Weighted Anderson clusters for the spin-(2, ½, ½) Heisenberg double sawtooth chain

Each cell n ∈ ℤ has spins aₙ, bₙ and cₙ of lengths 2, ½ and ½ (ħ = 1), and

H = Σₙ [aₙ·bₙ + aₙ·cₙ + bₙ·aₙ₊₁ + cₙ·aₙ₊₁ + aₙ·aₙ₊₁].

Bound the ground-state energy per cell, e, by sharing each coupling among its copies in a finite cluster, equally and then optimally.

Gaps come from the printed, rounded bounds.

If the translates of K add up to H, then e is at least K's lowest level. All bounds are verified and rounded outwards. On the consecutive sites a₁, b₁, c₁, a₂ (written a₁…a₂), equal shares give

K = a₁·b₁ + a₁·c₁ + b₁·a₂ + c₁·a₂ + a₁·a₂.

For total spin 0, with a₁ + b₁ of length 3/2 or 5/2, the matrix is [[−33/5, −√6/5], [−√6/5, −32/5]]. The lowest sectors of K begin at −7 for total spin 0 (2 multiplets), −6 for 1 (4), −4 for 2 (4) and −1 for 3 (4). So e ≥ −7.

On a₁…c₂, equal shares give

K = (1/2) (a₁·b₁ + a₂·b₂ + a₁·c₁ + a₂·c₂) + b₁·a₂ + c₁·a₂ + a₁·a₂.

The lowest sectors of K begin at −6.5 for total spin 0 (6 multiplets), −7.243 for 1 (14), −7.8311 for 2 (16) and −5.279 for 3 (15). The lowest is a root of 4λ³ + 60λ² + 269λ + 348. So e ≥ −7.832.

The lowest multiplet has ⟨a₁·b₁⟩ = 1.00 and ⟨a₂·b₂⟩ = −1.06; ⟨a₁·c₁⟩ = 1.00 and ⟨a₂·c₂⟩ = −1.06. To first order, moving part of a positive coupling to a copy with a higher mean raises the level. Optimizing and rounding gives

K = 0.9 a₁·b₁ + 0.1 a₂·b₂ + 0.9 a₁·c₁ + 0.1 a₂·c₂ + b₁·a₂ + c₁·a₂ + a₁·a₂.

The lowest sectors of K begin at −6.9 for total spin 0, −6.941 for 1, −6.317 for 2 and −4.211 for 3. So e ≥ −6.941. This cluster's −6.939 in the table below uses the shares before rounding.

Matrix-product states of bond dimension χ give e ≤ −5.210 (χ = 2), −5.449 (χ = 4), −5.603 (χ = 8), −5.659 (χ = 16), −5.670 (χ = 32) and −5.675 (χ = 48). For 9 of the 16 clusters tried, picked by their results, the table has the lower bound with equal shares, that level's total spin, and the bound with optimized shares. A gap is the distance to −5.675 as a fraction of |e| ≈ 5.675.

cluster | spins | states | equal shares | total spin | gap | optimized | gap | time
a₁…a₂ | 4 | 100 | −7 | 0 | 23% | −7 | 23% | 0.01 s
a₁…b₂ | 5 | 200 | −7.437 | ½ | 31% | −6.980 | 23% | 0.02 s
a₁…c₂ | 6 | 400 | −7.832 | 2 | 38% | −6.939 | 22% | 0.03 s
b₁…b₃ | 7 | 800 | −8.117 | ½ | 43% | −6.937 | 22% | 0.07 s
c₁…c₃ | 7 | 800 | −8.117 | ½ | 43% | −6.937 | 22% | 0.07 s
a₁…a₃ | 7 | 2000 | −6.00001 | degenerate | 5.7% | −5.990 | 5.6% | 0.1 s
a₁…b₃ | 8 | 4000 | −6.528 | ½ | 15% | −5.990 | 5.6% | 0.4 s
a₁…c₃ | 9 | 8000 | −6.883 | 0 | 21% | −5.990 | 5.6% | 0.6 s
b₁…b₄ | 10 | 16000 | −7.121 | ½ | 25% | −5.990 | 5.6% | 4 s

So −5.990 ≤ e ≤ −5.675. The lower bound comes from the row a₁…a₃, whose shares are listed below. The cluster b₁…b₃, which cuts a₁·b₁, a₁·c₁, a₁·a₂ on the left and a₃·c₃, b₃·a₄, a₃·a₄ on the right, leaves an optimized gap of 1.262, which is 4.0 times the 0.315 of a₁…a₃, which cuts b₀·a₁, c₀·a₁, a₀·a₁ on the left and a₃·b₃, a₃·c₃, a₃·a₄ on the right.

On a₁…a₃, the rounded shares below, listed from left to right, prove e ≥ −5.990. At the optimum, some state of the lowest level gives all copies of a term one mean. The means are uncertified.

term | copies' means at equal shares (averaged over several lowest states) | new shares | common mean at the optimum | trial state
aₙ·bₙ | −1.00, 0.14 | 0.44, 0.56 | −0.501 | −0.518
aₙ·cₙ | −1.00, 0.14 | 0.44, 0.56 | −0.501 | −0.510
bₙ·aₙ₊₁ | 0.14, −1.00 | 0.56, 0.44 | −0.501 | −0.510
cₙ·aₙ₊₁ | 0.14, −1.00 | 0.56, 0.44 | −0.501 | −0.518
aₙ·aₙ₊₁ | −4.28, −4.28 | 0.5, 0.5 | −3.987 | −3.620

With coupling J on aₙ·aₙ₊₁, the cluster a₁…c₂ has these rounded best shares. The upper bounds use χ ≤ 16.

J | equal-share bound | shares of aₙ·bₙ | aₙ·cₙ | e ≥ | e ≤
0.25 | −4.634 | 1, 0 | 1, 0 | −4 | −3.9953
0.5 | −5.409 | 1, 0 | 1, 0 | −4.5 | −4.205
1.5 | −10.499 | 1, 0 | 1, 0 | −9.5 | −7.675
2 | −13.263 | 1, 0 | 1, 0 | −12 | −9.885